Ising model on the checkerboard lattice, with J₁, J₂, J₂′, J₃ and J₅

The infinite checkerboard lattice consists of the integer points (x, y) with x + y odd, with metric R² = x² + y². Only symmetries that also keep the grid of points with x and y both even count. Each site has a spin σ = ±1, and H = Σ J σᵢσⱼ, counting each pair once, with couplings labelled by symmetry class.

class | R² | example | pairs per site
1 | 2 | (1,0) to (0,1) | 2
2 | 4 | (−1,0) to (1,0) | 1
2′ | 4 | (0,1) to (2,1) | 1
3 | 8 | (−1,0) to (1,2) | 2
5 | 16 | (−3,0) to (1,0) | 1

Bound the ground-state energy per site, E₀, for (J₁, J₂, J₂′, J₃, J₅) = (−3, 1, 1, 1, 1), (3, 2, 2, 1, 2), (20, 16, 22, 13, 11), (4, 3, 2, −1, 1), (−3, 2, −2, 1, 1), (3, −1, 2, 1, −1), (12, −10, −10, 10, 3) and (3, −1, −1, 2, 1).

With spatial averages C = ⟨σᵢσⱼ⟩, the energy per site is E = 2J₁C₁ + J₂C₂ + J₂′C₂′ + 2J₃C₃ + J₅C₅. An inequality that holds in every state of a small cluster can be averaged over all the cluster's symmetry images. That makes it a linear constraint on these moments in any configuration, periodic or not. Below, a, b, c, … are the values on a cluster's sites, in order, and brackets give the classes of their pairs. Each step adds a constraint that the last optimum violates, and minimizes E again. The steps were picked from a wider search, with the final certificate known.

For (−3, 1, 1, 1, 1), E = −6C₁ + C₂ + C₂′ + 2C₃ + C₅. Term by term, E ≥ −11 at the moments (C₁, C₂, C₂′, C₃, C₅) = (1, −1, −1, −1, −1).
On the straight row a (0,−1), b (1,0), c (2,1) [ab, bc in class 1; ac in 3], ⟨(a−b+c)²⟩ = 3 − 4C₁ + 2C₃ ≥ 1, as the sum is odd, so L₁ = 1 − 2C₁ + C₃ ≥ 0. It was −2 at the last optimum; now linear programming gives E ≥ −7 at (1, −1, −1, 1, −1).
On the right triangle a (1,0), b (0,1), c (2,1) [ab, ac in 1; bc in 2′], (b+c−a)² ≥ 1 gives L₂ = 1 − 2C₁ + C₂′ ≥ 0. It was −2; now E ≥ −5 at (1, −1, 1, 1, −1).
On (−1,0), (1,0), (0,1) [ac, bc in 1; ab in 2], (a+b−c)² ≥ 1 gives L₃ = 1 − 2C₁ + C₂ ≥ 0. It was −2, but (0, −1, −1, −1, −1) still reaches −5.
On (−1,0), (3,0), (1,2) [ac, bc in 3; ab in 5], (a+b+c)² ≥ 1 gives L₄ = 1 + 2C₃ + C₅ ≥ 0. It was −2; now E ≥ −4 at (1/2, 0, 0, 0, −1).
The certificate is E + 4 = L₁ + L₂ + L₃ + (1/2)L₄ + (1/2)(1 + C₅), in which no term is negative. From above, a search of periodic cells suggests σ = −1 only where x − y ≡ 1, 3 mod 8 (8-site cell). Per cell 4 of 16, 4 of 8, 4 of 8, 8 of 16 and 8 of 8 pairs are antiparallel, which matches the optimum, so E₀ = −4.
Relative to the ordering energy (a uniformly random configuration’s energy minus this one’s), 4, the gap went 175%, 75%, 25%, 25%, 0, and dropping one constraint reopens it to 25% (L₁), 25% (L₂), 25% (L₃) or 25% (L₄). For general couplings the multipliers are −J₁ − J₂ − J₂′ on L₁, J₂′ on L₂, J₂ on L₃, (J₁ + J₂ + J₂′ + 2J₃)/2 on L₄ and (2J₅ − J₁ − J₂ − J₂′ − 2J₃)/2 on (1 + C₅). Varying J₃ alone, the proof holds for 1/2 ≤ J₃ ≤ 3/2.

For (3, 2, 2, 1, 2), E = 6C₁ + 2C₂ + 2C₂′ + 2C₃ + 2C₅. With L₁ to L₄, E ≥ −12 at (−1, −1, −1, 0, −1).
On the sites of L₂, (a+b+c)² ≥ 1 gives L₅ = 1 + 2C₁ + C₂′ ≥ 0. It was −2; now E ≥ −8 at (−1, −1, 1, 0, −1).
On (−1,0), (1,0), (3,0) [ab, bc in 2; ac in 5], (a+b+c)² ≥ 1 gives L₆ = 1 + 2C₂ + C₅ ≥ 0. It was −2; now E ≥ −6 at (−1, −1, 1, −1, 1).
On the sites of L₃, (a+b+c)² ≥ 1 gives L₇ = 1 + 2C₁ + C₂ ≥ 0. It was −2; now E ≥ −5 at (−1/2, 0, 0, 0, −1).
The certificate is E + 5 = L₄ + 2L₅ + (1/2)L₆ + L₇ + (1/2)(1 + C₅). Take σ = −1 only where 3x + y ≡ 1, 3 mod 8 (8-site cell). Per cell 12 of 16, 4 of 8, 4 of 8, 8 of 16 and 8 of 8 pairs are antiparallel, which matches the optimum, so E₀ = −5.
Relative to the ordering energy, 5, the gap went 140%, 60%, 20%, 0, and dropping one constraint reopens it to 40% (L₄), 60% (L₅), 20% (L₆) or 20% (L₇). For general couplings the multipliers are J₃ on L₄, J₂′ on L₅, (J₂ + J₂′ − J₁)/2 on L₆, J₁ − J₂′ on L₇ and (J₁ − J₂ − J₂′ − 2J₃ + 2J₅)/2 on (1 + C₅). Varying J₃ alone, the proof holds for 0 ≤ J₃ ≤ 3/2.

For (20, 16, 22, 13, 11), E = 40C₁ + 16C₂ + 22C₂′ + 26C₃ + 11C₅. With L₁ to L₇, E ≥ −53 at (0, −1, −1, −1, 1).
On (−1,0), (1,0), (1,2) [ab in 2; bc in 2′; ac in 3], (a+b+c)² ≥ 1 gives L₈ = 1 + C₂ + C₂′ + C₃ ≥ 0. It was −2; now E ≥ −115/3 at (−1/3, −1/3, −1/3, −1/3, −1/3).
On the centred square a (0,−1), b (2,−1), c (1,0), d (0,1), e (2,1) [ac, bc, cd, ce in 1; ad, be in 2; ab, de in 2′; ae, bd in 3], ⟨(a+b+c+d+e)²⟩ = 5 + 8C₁ + 4C₂ + 4C₂′ + 4C₃ ≥ 1, so L₉ = 1 + 2C₁ + C₂ + C₂′ + C₃ ≥ 0. It was −2/3; now E ≥ −33 at (0, 0, −1, 0, −1).
The certificate is E + 33 = 5L₄ + 4L₅ + 16L₉ + 2(1 + C₂′) + 6(1 + C₅). Take σ = −1 only at (3,−2), (5,−2), (0,−1), (4,−1), (−1,0), (1,0), (0,1), (4,1), (3,2), (5,2), (−2,3), (2,3), (−1,4), (1,4), (−2,5), (2,5), with periods (8,0), (0,8) (32-site 4×4 cell). Per cell 32 of 64, 16 of 32, 32 of 32, 32 of 64 and 32 of 32 pairs are antiparallel, which matches the optimum, so E₀ = −33.
Relative to the ordering energy, 33, the gap went 61%, 16%, 0, and dropping one constraint reopens it to 30% (L₄), 12% (L₅) or 16% (L₉). As C₁ = (1/2)L₅ − (1/2)(1 + C₂′), any configuration within ε of E₀ has −(1/4)ε ≤ C₁ ≤ (1/8)ε.

For (4, 3, 2, −1, 1), E = 8C₁ + 3C₂ + 2C₂′ − 2C₃ + C₅. With L₁ to L₉, E ≥ −7 at (−1/2, 0, 0, 1, −1).
On the sites of L₄, (a+b−c)² ≥ 1 gives L₁₀ = 1 − 2C₃ + C₅ ≥ 0. It was −2; now E ≥ −6 at (0, −1, −1, 1, 1).
The certificate is E + 6 = 2L₅ + (1/2)L₆ + 2L₇ + (1/2)L₁₀ + (1 − C₃). Take σ = −1 only where x − y ≡ 1 mod 4 (4-site √2×√2 cell). Per cell 4 of 8, 4 of 4, 4 of 4, 0 of 8 and 0 of 4 pairs are antiparallel, which matches the optimum, so E₀ = −6.
Relative to the ordering energy, 6, the gap went 17%, 0, and dropping one constraint reopens it to 33% (L₅), 67% (L₇) or 17% (L₁₀). Dropping just L₆ costs nothing. The simpler choice of σ = −1 only where x ≡ 0 mod 2 (2-site cell) has moments (−1, 1, 1, 1, 1), so the certificate's nonzero term is L₆ = 4, and it lies (1/2)·4 = 2 above the lower bound.

For (−3, 2, −2, 1, 1), E = −6C₁ + 2C₂ − 2C₂′ + 2C₃ + C₅. With L₁ to L₁₀, E ≥ −6 at (1/2, 0, 1, 0, −1).
On a (3,0), b (2,1), c (0,1), d (−1,0) [ab, cd in 1; bc in 2′; da in 5], one of a = b, b = c, c = d, d ≠ a must fail. Their failure rates obey 2(1 − C₁)/2 + (1 − C₂′)/2 + (1 + C₅)/2 ≥ 1, or L₁₁ = 2 − 2C₁ − C₂′ + C₅ ≥ 0. It was −1; now E ≥ −17/3 at (1/3, −1/3, 1, −1/3, −1/3).
On (1,0), (−2,1), (0,1) [ac in 1; bc in 2′; ab in a further class 4, with R² = 10], (a+b−c)² ≥ 1 gives 1 − C₁ − C₂′ + C₄ ≥ 0. On a (0,−1), b (−1,0), c (1,0), d (3,0), e (2,1) [ab, ac, ce, de in 1; bc, cd in 2; ae in 3; ad, be in 4; bd in 5], ⟨(b+c+d−a−e)²⟩ = 5 − 8C₁ + 4C₂ + 2C₃ + 2C₅ − 4C₄ ≥ 1, so 2 − 4C₁ + 2C₂ + C₃ + C₅ − 2C₄ ≥ 0. Adding these two with weights 2 and 1 cancels C₄ and leaves L₁₂ = 4 − 6C₁ + 2C₂ − 2C₂′ + C₃ + C₅ ≥ 0. It was −4/3; now E ≥ −5 at (0, −1, 1, −1, 1).
The certificate is E + 5 = (1/2)L₁ + L₃ + (1/2)L₄ + (1/2)L₁₂ + (1 − C₂′). Take σ = −1 only at (1,0), (0,1), (2,1), (1,2), with periods (4,0), (0,4) (8-site 2×2 cell). Per cell 8 of 16, 8 of 8, 0 of 8, 16 of 16 and 0 of 8 pairs are antiparallel, which matches the optimum, so E₀ = −5.
Relative to the ordering energy, 5, the gap went 20%, 13%, 0, and dropping one constraint reopens it to 13% (L₁₂). Dropping just L₁, L₃ or L₄ costs nothing. The simpler choice of σ = +1 everywhere has moments (1, 1, 1, 1, 1), so the certificate's nonzero term is L₄ = 4, and it lies (1/2)·4 = 2 above the lower bound.

For (3, −1, 2, 1, −1), E = 6C₁ − C₂ + 2C₂′ + 2C₃ − C₅. With L₁ to L₁₂, E ≥ −8 at (−1, 1, 1, −1, 1).
On the sites of L₁, (a+b+c)² ≥ 1 gives L₁₃ = 1 + 2C₁ + C₃ ≥ 0. It was −2; now E ≥ −6 at (0, 1, −1, −1, 1).
The certificate is E + 6 = 2L₅ + L₁₃ + (1 − C₂) + (1 + C₃) + (1 − C₅). Take σ = −1 only at (1,0), (3,0), (0,1), (0,3), with periods (4,0), (0,4) (8-site 2×2 cell). Per cell 8 of 16, 0 of 8, 8 of 8, 16 of 16 and 0 of 8 pairs are antiparallel, which matches the optimum, so E₀ = −6.
Relative to the ordering energy, 6, the gap went 33%, 0, and dropping one constraint reopens it to 33% (L₅) or 33% (L₁₃). As C₂′ = −1 + L₅ − L₁₃ + (1 + C₃), and C₂′ ≥ −1 always, any configuration within ε of E₀ has −1 ≤ C₂′ ≤ −1 + ε.

For (12, −10, −10, 10, 3), E = 24C₁ − 10C₂ − 10C₂′ + 20C₃ + 3C₅. With L₁ to L₁₃, E ≥ −37 at (0, 1, 1, −1, 1).
On the sites of L₈, (a−b+c)² ≥ 1 gives L₁₄ = 1 − C₂ − C₂′ + C₃ ≥ 0. It was −2; now E ≥ −25 at (−1/2, 1, 0, 0, −1).
On the sites of L₆, (a−b+c)² ≥ 1 gives L₁₅ = 1 − 2C₂ + C₅ ≥ 0. It was −2, but (−1/2, 0, 1, 0, −1) still reaches −25.
On a (2,1), b (0,1), c (−1,0), d (3,0) [bc, da in 1; ab in 2′; cd in 5], one of a = b, b ≠ c, c ≠ d, d ≠ a must fail. Their failure rates obey (1 − C₂′)/2 + 2(1 + C₁)/2 + (1 + C₅)/2 ≥ 1, or L₁₆ = 2 + 2C₁ − C₂′ + C₅ ≥ 0. It was −1; now E ≥ −117/5 at (−2/5, 1/5, 3/5, −1/5, −3/5).
On a (1,−2), b (0,−1), c (2,−1), d (−1,0), e (1,0), f (3,0), g (0,1), k (2,1), l (1,2), add these lines, whose means follow the arrows:
  2(bd + cf + dg + fk) + ab + ac + gl + kl → 12C₁
  −2(de + ef) → −4C₂
  −2(ae + bc + el + gk) → −8C₂′
  2(ad + af + dl + fl) + bk + cg → 10C₃
  2df → 2C₅
Over 2⁹ states the least sum is −12, so L₁₇ = 6 + 6C₁ − 2C₂ − 4C₂′ + 5C₃ + C₅ ≥ 0. It was −4/5; now E ≥ −67/3 at (−1/3, 1/3, 1/3, −1/3, −1/3).
On a (−1,0), b (1,0), c (3,0), d (0,1), e (1,2) [ad, bd, de in 1; ab, bc in 2; be in 2′; ae, ce in 3; cd in 4; ac in 5], ⟨(a−b+c+d+e)²⟩ = 5 + 2C₁ − 4C₂ − 2C₂′ + 4C₃ + 2C₅ + 2C₄ ≥ 1, so 2 + C₁ − 2C₂ − C₂′ + 2C₃ + C₅ + C₄ ≥ 0. On a (0,−1), b (1,0), c (3,0), d (1,2), e (3,2) [ab in 1; bc, de in 2; bd, ce in 2′; be, cd in 3; ac, ad in 4; ae in a further class 6, with R² = 18], ⟨(a+b−c−d+e)²⟩ = 5 + 2C₁ − 4C₂ − 4C₂′ + 4C₃ − 4C₄ + 2C₆ ≥ 1, so 2 + C₁ − 2C₂ − 2C₂′ + 2C₃ − 2C₄ + C₆ ≥ 0. On a (0,−1), b (−1,0), c (1,0), d (3,0), e (0,1), f (2,1), g (0,3) [ab, ac, be, ce, cf, df in 1; ae, bc, cd, eg in 2; ef in 2′; af, fg in 3; ad, bf, bg, cg, de in 4; ag, bd in 5; dg in 6], ⟨(a−b+c−d−e+f+g)²⟩ = 7 − 8C₂ − 2C₂′ + 4C₃ + 4C₅ − 2C₄ − 2C₆ ≥ 1, so 3 − 4C₂ − C₂′ + 2C₃ + 2C₅ − C₄ − C₆ ≥ 0. Adding these three with weights 3, 1 and 1 cancels C₄ and C₆ and leaves L₁₈ = 11 + 4C₁ − 12C₂ − 6C₂′ + 10C₃ + 5C₅ ≥ 0. It was −4/3; now E ≥ −22 at (−1/2, 1/2, 1/2, 0, 0).
The certificate is E + 22 = (31/4)L₁₃ + (7/2)L₁₄ + (1/2)L₁₅ + (5/4)L₁₇ + (1/4)L₁₈. Take σ = −1 only where y ≡ 0, 3, 5 mod 8 (8-site cell). Per cell 12 of 16, 2 of 8, 2 of 8, 8 of 16 and 4 of 8 pairs are antiparallel, which matches the optimum, so E₀ = −22.
Relative to the ordering energy, 22, the gap went 68%, 14%, 14%, 6.4%, 1.5%, 0, and dropping one constraint reopens it to 16% (L₁₃), 7.6% (L₁₄), 1.5% (L₁₅), 4.5% (L₁₇) or 1.5% (L₁₈). For general couplings the multipliers are (6J₁ − 5J₂ + 7J₂′ + 4J₃ − 10J₅)/8 on L₁₃, (2J₁ − 5J₂ − J₂′ − 4J₃ − 10J₅)/4 on L₁₄, (4J₁ − 3J₂ − J₂′ − 8J₃ − 2J₅)/4 on L₁₅, (2J₁ + J₂ − 3J₂′ − 4J₃ + 2J₅)/8 on L₁₇ and (J₂ + J₂′ + 4J₃ + 2J₅ − 2J₁)/8 on L₁₈. Varying J₃ alone, the proof holds for 19/2 ≤ J₃ ≤ 41/4. Below 19/2 the structure is beaten by σ = −1 only where x ≡ 0 mod 2 (2-site cell), with moments (−1, 1, 1, 1, 1).

For (3, −1, −1, 2, 1), E = 6C₁ − C₂ − C₂′ + 4C₃ + C₅. With L₁ to L₁₈, E ≥ −31/7 at (−3/7, 1/7, 3/7, −1/7, −5/7).
On a (0,−3), b (−1,−2), c (1,−2), d (−2,−1), e (0,−1), f (2,−1), g (−3,0), k (−1,0), l (1,0), m (3,0), o (−2,1), p (0,1), r (2,1), s (−1,2), t (1,2), u (0,3), add:
  2(ab + ac + bd + be + ce + cf + dg + dk + ek + el + fl + fm + go + ko + kp + lp + lr + mr + os + ps + pt + rt + su + tu) → 48C₁
  −4(ep + kl) → −8C₂
  −(bk + cl + de + ef + ks + lt + op + pr) → −8C₂′
  3(bl + ck + dp + eo + er + fp + kt + ls) + 2(ad + af + bg + cm + gs + mt + ou + ru) → 40C₃
  4(ap + eu + gl + km) → 16C₅
  2(br + co + dt + fs) − 2(ag + am + gu + mu) → 0, in class 6
Over 2¹⁶ states the least sum is −40, so L₁₉ = 5 + 6C₁ − C₂ − C₂′ + 5C₃ + 2C₅ ≥ 0. It was −2/7; now E ≥ −13/3 at (−7/15, 1/5, 7/15, −1/15, −3/5).
The certificate is E + 13/3 = (3/2)L₁₃ + (1/6)L₁₅ + (1/6)L₁₇ + (1/3)L₁₉. Take σ = −1 only where 4x − y ≡ 0, 1, 2, 3, 4, 8, 9, 10, 11, 12, 17, 19, 21, 23, 25 mod 30 (30-site cell). Per cell 44 of 60, 12 of 30, 8 of 30, 32 of 60 and 24 of 30 pairs are antiparallel, which matches the optimum, so E₀ = −13/3.
Relative to the ordering energy, 13/3, the gap went 2.2%, 0, and dropping one constraint reopens it to 15% (L₁₃), 0.28% (L₁₅), 2.0% (L₁₇) or 2.2% (L₁₉). The simpler choice of σ = −1 only where 3x + y ≡ 1, 3 mod 8 (8-site cell) has moments (−1/2, 0, 0, 0, −1), so the certificate's nonzero term is L₁₇ = 2, and it lies (1/6)·2 = 1/3 above the lower bound.

The searches whose results were kept took 1 s.